Bounds on the lowest ²Σ⁺ and ⁴Π levels of CHeH⁶⁺ (line with spacings R and 2R, R = 0.8 bohr)

Three electrons move in the continuum around fixed nuclei: C, H and He lie on a line in that order, with spacings R and 2R, where R = 0.8. In atomic units Ĥ = h₁ + h₂ + h₃ + 1/r₁₂ + 1/r₁₃ + 1/r₂₃, with h = −∇²/2 − 6/r_C − 1/r_H − 2/r_He. Energies omit the nuclear repulsion, 6/0.8 + 2/1.6 + 12/2.4 = 13.75. The point group is C∞v, of whose rotations about the z axis only multiples of 45° are used to sort the states. In each of the sectors ²Σ⁺ (totally symmetric) and ⁴Π (transforming like x), the levels are E₀ ≤ E₁ ≤ …, with each multiplet counted once. Enclose E₀.

Bounds are rounded outwards (lower ones and ρ down, upper ones up). Percentage gaps come from the printed numbers.

The simplest bound unites the centres. With the hydrogen-like g_A = −∇²/2 − 9/r_A, h = (2/3)g_C + (1/9)g_H + (2/9)g_He, so dropping the repulsion and filling each g's shells gives at least −91.125 for doublets (1s² 2s) and −60.75 for quartets (1s 2s 2p). The states of h below −2.5 are counted by the eigenvalues above 1 of its Birman–Schwinger kernel. Expanding that in 1518 Sturmians, with a bound on the rest, shows that eigenvalue number 19 is at most 0.966, so there are only 18: 8×σ + 4×π + δ. Gaussian orbitals |i⟩ approximate those, and 7×σ + 3×π + δ more allow for correlation. Bounds on their residuals prove h ≥ Σ eᵢ|i⟩⟨i| − 2.5(1 − P), where P projects on all 33. These are the main ones used below, with their radius about the centre of charge, their mean inverse distance from each kind of centre (which shows where they sit) and their e:

orbital | √⟨r²⟩ | ⟨1/r_C⟩ | ⟨1/r_H⟩ | ⟨1/r_He⟩ | e
1σ | 0.680 | 6.00 | 1.26 | 0.42 | −20.093
2σ | 0.716 | 1.54 | 2.07 | 0.57 | −7.421
1π | 1.01 | 1.56 | 1.06 | 0.42 | −6.343
3σ | 1.35 | 1.56 | 0.77 | 0.36 | −5.946
4σ | 1.7 | 0.57 | 0.76 | 1.88 | −5.208
2π | 1.5 | 0.75 | 0.83 | 0.59 | −3.810
5σ | 1.6 | 0.85 | 1.03 | 0.68 | −3.670
1δ | 1.7 | 0.75 | 0.69 | 0.40 | −3.402

Without repulsion a configuration has its bare energy, the sum of its e. Bazley's projection restores part of the repulsion: by Cauchy–Schwarz, 1/r₁₂ is at least the operator that is (Q r₁₂ Q)⁻¹ on a set Q of orbital pairs and 0 elsewhere. One use of it is to split Ĥ into pairs, as half the sum of hᵢ + hⱼ + 2/rᵢⱼ. Each term is then above −25.203 (³Σ⁺) as a triplet and −33.691 (¹Σ⁺) as a singlet. That gives (3/4)(−25.203 − 33.691) ≥ −44.171 for doublets, which have on average 3/2 pairs of each kind, and (3/2)(−25.203) ≥ −37.805 for quartets, whose three pairs are all triplets. With the three projected repulsions kept together, a state with an electron outside P is only known to lie above the other two electrons' bound plus that electron's −2.5. That is a ceiling on the bounds, at −36.840 − 2.5 = −39.340 for doublets and −26.289 − 2.5 = −28.789 for quartets. With all pairs in Q, the sectors with the lowest bounds are:

sector | lowest configuration | bare | configurations | E₀ ≥
²Σ⁺ | (1σ)² 2σ | −20.093 − 20.093 − 7.421 = −47.607 | 2013 | −41.899
²Π | (1σ)² 1π | −20.093 − 20.093 − 6.343 = −46.529 | 2394 | −40.652
²Δ | (1σ)² 1δ | −20.093 − 20.093 − 3.402 = −43.588 | 1391 | ceiling
⁴Π | 1σ 2σ 1π | −20.093 − 7.421 − 6.343 = −33.857 | 1120 | −30.486
⁴Σ⁺ | 1σ 2σ 3σ | −20.093 − 7.421 − 5.946 = −33.460 | 827 | −30.394
⁴Σ⁻ | 1σ (1π)² | −20.093 − 6.343 − 6.343 = −32.779 | 507 | −29.278
⁴Δ | 1σ 2σ 1δ | −20.093 − 7.421 − 3.402 = −30.916 | 625 | ceiling
⁴Φ | 1σ 1π 1δ | −20.093 − 6.343 − 3.402 = −29.838 | 259 | ceiling

The next bare energies in ²Σ⁺ are (1σ)² 3σ at −46.132, (1σ)² 4σ at −45.394 and (1σ)² 5σ at −43.856. The next bare energies in ⁴Π are 1σ 1π 3σ at −32.382, 1σ 1π 4σ at −31.644 and 1σ 2σ 2π at −31.324. With Q limited to pairs of the lowest orbitals (33 s in all), the ceiling and the first two levels' bounds are:

orbitals | ²Σ⁺ ceiling | E₀ ≥ | E₁ ≥ | ⁴Π ceiling | E₀ ≥ | E₁ ≥
2 | −39.909 | −43.356 | −42.619 | −28.937 | −32.771 | −32.384
4 | −39.902 | −43.349 | −42.611 | −28.927 | −31.223 | −30.774
5 | −39.853 | −42.562 | −42.562 | −28.920 | −30.768 | −30.479
8 | −39.846 | −42.552 | −41.560 | −28.901 | −30.742 | −29.592
12 | −39.831 | −42.502 | −41.511 | −28.872 | −30.706 | −29.563
18 | −39.815 | −42.482 | −41.486 | −28.867 | −30.668 | −29.449
25 | −39.731 | −42.356 | −41.388 | −28.834 | −30.584 | −29.386
33 | −39.340 | −41.899 | −40.969 | −28.789 | −30.486 | −29.326

For a normalized ψ of K symmetrized correlated Gaussians, λ = ⟨Ĥ⟩ is an upper bound and r = (Ĥ − λ)ψ is the residual. If λ < ρ ≤ E₁, then (Ĥ − E₀)(Ĥ − ρ) ≥ 0, which gives Temple's E₀ ≥ λ − ‖r‖²/(ρ − λ). Even with half its kinetic energy, h is certified to stay above −42. So with T the electrons' kinetic energy and any s > 0, Ĥ + c ≥ (T + s)/2 for c = 126 + s/2. Dividing the product by Ĥ + c discounts the residual's short wavelengths, and gives the weighted bound E₀ ≥ λ − μ(ρ + c)/(ρ − λ) for a certified μ ≥ 2⟨r|(T + s)⁻¹|r⟩. Both norms are rounded up far enough to cover the rounding of λ.

²Σ⁺ has ρ = −40.97, s = 50 and c = 151:

K | λ | ‖r‖² | μ | Temple's bound | weighted bound | seconds
4 | −41.116 | 440 | 0.598 | −3054.9 | −491.787 | 0.2
8 | −41.399 | 227 | 0.212 | −570.6 | −95.773 | 0.5
16 | −41.529 | 234 | 0.126 | −460.2 | −66.331 | 1.2
32 | −41.598 | 136 | 0.0455 | −258.2 | −49.570 | 3.1
64 | −41.619 | 71.6 | 0.0119 | −152.0 | −43.637 | 11
128 | −41.624 | 39.6 | 0.00216 | −102.2 | −41.988 | 40
256 | −41.6249 | 18.3 | 0.000373 | −69.6 | −41.6876 | 160

In the last row ρ − λ = 0.6549, so the weighted bound subtracts 0.000373·110.03/0.6549 ≤ 0.0627.

⁴Π has ρ = −29.326, s = 50 and c = 151 (its Gaussians also reach ⁴Φ, which Bazley's bound puts above −28.789):

K | λ | ‖r‖² | μ | Temple's bound | weighted bound | seconds
2 | −29.369 | 388 | 1.11 | −9052.7 | −3170.256 | 0.2
4 | −29.938 | 285 | 0.405 | −495.7 | −110.458 | 0.5
8 | −30.224 | 180 | 0.174 | −230.7 | −53.801 | 1.1
16 | −30.358 | 140 | 0.0961 | −166.1 | −41.689 | 2.9
32 | −30.420 | 82.5 | 0.0384 | −105.9 | −34.691 | 8.1
64 | −30.443 | 52.8 | 0.0129 | −77.8 | −31.849 | 23
128 | −30.449 | 27.9 | 0.00334 | −55.3 | −30.811 | 88

In the last row ρ − λ = 1.123, so the weighted bound subtracts 0.00334·121.674/1.123 ≤ 0.362.

Here are the lower bounds together. In brackets is each one's gap to the best upper bound, relative to the ionization energy (the ion's ground energy, from a separate trial function, less this level's upper bound: −36.590 + 41.624 = 5.034 for ²Σ⁺) and the mean electron repulsion (3.104 for ⁴Π).

method | ²Σ⁺ | ⁴Π
united centres | −91.125 (983%) | −60.75 (976%)
bare | −47.607 (119%) | −33.857 (110%)
pairs | −44.171 (51%) | −37.805 (237%)
Bazley, 33 orbitals | −41.899 (5.4%) | −30.486 (1.2%)
Temple | −69.6 (556%) | −55.3 (801%)
weighted | −41.6876 (1.2%) | −30.811 (12%)
E₀ ∈ | [−41.6876, −41.6249] | [−30.486, −30.449]

⁴Π − ²Σ⁺ is in [11.1389, 11.2386], and the first row whose bound on ⁴Π proves that order is "bare". Adding 13.75 for the centres puts ²Σ⁺ above −27.938, at least 6.409 above separated ground-state C⁴⁺ + He⁺ + H⁺ (at most −(6 − 5/16)² − 2 ≤ −34.347, by a screened 1s² trial function). Adding 13.75 for the centres puts ⁴Π above −16.736, at least 3.764 above separated ground-state C⁵⁺ + He⁺ + H (−18 − 2 − 1/2 = −20.5). The lowest doublet is ²Σ⁺, as the same methods give ²Π ≥ −40.652 and at least −39.340 in every other sector. The lowest quartet is ⁴Π, as the same methods give ⁴Σ⁺ ≥ −30.394, ⁴Σ⁻ ≥ −29.278 and at least −28.789 in every other sector. The last trial functions have these means, which are not bounds (Σ runs over the electrons or their pairs, and equivalent centres are averaged):

state | kinetic energy | r₁₂ | Σ1/rᵢⱼ | Σ1/r_C | Σ1/r_H | Σ1/r_He
²Σ⁺ | 35.218 | 0.981 | 5.425 | 12.458 | 4.243 | 1.639
⁴Π | 24.870 | 1.20 | 3.104 | 8.550 | 4.107 | 1.508